The low levels of Be₂He₂H₂¹³⁺ as a piece of the body-centred cubic lattice

Nuclei 1–6, of charges 4, 2, 1, 1, 2, 4, are fixed at (0,0,0), (0,0,2), (0,0,4), (1,1,1), (1,1,3) and (1,1,5), in units of 0.5/√3. An electron in ℝ³, at distances r₁, …, r₆ from them, has H = −½Δ − 4/r₁ − 2/r₂ − 1/r₃ − 1/r₄ − 2/r₅ − 4/r₆ in atomic units. Which levels lie below −8.82, and in what order?

Bounds are rounded outwards (lower ones down, upper ones up). Gaps come from the printed bounds.

The point group C₂h makes the sites within {1,6}, {2,5} and {3,4} equivalent. Its 4 symmetry sectors are named here by a function that belongs to each, about the centroid, (s) being the invariant one. The second level of (s) is called 2(s). One s orbital on each of the 6 sites spans 3×(s) and 3×(z), and the 18 p orbitals span 6×(s), 6×(z), 3×(x−y) and 3×(x²−y²).

The table gives the distances Rᵢⱼ and, from their unrounded values, the potential of the other charges Zⱼ and ⟨H⟩ (rounded up) in each nucleus's own 1s orbital.
site | to 1 | to 2 | to 3 | to 4 | to 5 | to 6 | Σ Zⱼ/Rᵢⱼ | 1s energy
1 | 0 | 0.577 | 1.15 | 0.5 | 0.957 | 1.5 | 11.1 | −18.8
2 | 0.577 | 0 | 0.577 | 0.5 | 0.5 | 0.957 | 18.8 | −17.0
3 | 1.15 | 0.577 | 0 | 0.957 | 0.5 | 0.5 | 20.0 | −11.0

By Birman–Schwinger, the levels below −(4.2)²/2 are as many as the eigenvalues above 4.2 of Σ ZᵢPᵢₙ/n, where Zᵢ is site i's charge and Pᵢₙ projects on its shell n of Sturmians (hydrogen orbitals with exponent 4.2) in the inner product of −½Δ + 8.82. Past shell N, replacing 1/n by 0 can only lower that count, and by 1/(N+1) only raise it. The larger count is finite once 14/(N+1) < 4.2, from N = 3 on. Interval arithmetic gives these numbers of levels in each sector, and of states in all:
N | (s) | (z) | (x−y) | (x²−y²) | states | time
2 | ≥1 | ≥1 | ≥0 | ≥0 | ≥2 | 10 ms
3 | 2–6 | 2–5 | 1–2 | 0–1 | 5–14 | 40 ms
4 | 2–4 | 2–4 | 1 | 0–1 | 5–10 | 40 ms
6 | 4 | 3 | 1 | 1 | 9 | 80 ms
So exactly 9 states, not counting spin, lie below −8.82.

Moving the exponent from 4.2 until a count changes encloses each level E.
level | N=4 (0.2 s) | N=8 (1.0 s) | N=12 (8.2 s) | functions | last gap/(−E)
1(s) | [−22.2, −19.8] | [−21.42, −21.16] | [−21.349, −21.269] | 1092 | 0.4%
2(s) | [−17.4, −11.7] | [−15.75, −15.00] | [−15.57, −15.33] | 1092 | 2%
3(s) | [−10.9, −8.4] | [−10.17, −10.00] | [−10.134, −10.104] | 1092 | 0.3%
4(s) | [−10.2, −7.7] | [−9.70, −9.54] | [−9.656, −9.615] | 1092 | 0.4%
1(z) | [−21.1, −16.2] | [−19.62, −19.03] | [−19.48, −19.28] | 1092 | 1%
2(z) | [−13.5, −12.0] | [−13.128, −13.061] | [−13.116, −13.103] | 1092 | 0.1%
3(z) | [−11.8, −6.2] | [−9.96, −9.40] | [−9.82, −9.67] | 1092 | 2%
1(x−y) | [−12.4, −11.3] | [−12.188, −12.148] | [−12.1811, −12.1751] | 858 | 0.05%
1(x²−y²) | [−10.2, −7.4] | [−9.63, −9.50] | [−9.605, −9.584] | 858 | 0.2%
Of 27 pairs of levels in different sectors, these columns order 15, 24 and 27. N = 12 proves 1(s) < 1(z) < 2(s) < 2(z) < 1(x−y) < 3(s) < 3(z) < 4(s) < 1(x²−y²).

The first excitation, to 1(z), costs between 1.78 and 2.07.

With all lengths times 2, N = 12 gives 1(s) in [−14.01, −13.30], 1(z) in [−13.98, −13.22], 2(s) in [−11.65, −11.47], 2(z) in [−9.72, −9.50], 1(x−y) in [−8.025, −8.009], 3(s) in [−7.836, −7.766], 3(z) in [−8.805, −8.730], 4(s) in [−6.82, −6.65] and 1(x²−y²) in [−7.211, −7.158]. So on the way 1(x−y) crosses 3(z), 3(s) crosses 3(z) and 4(s) crosses 1(x²−y²).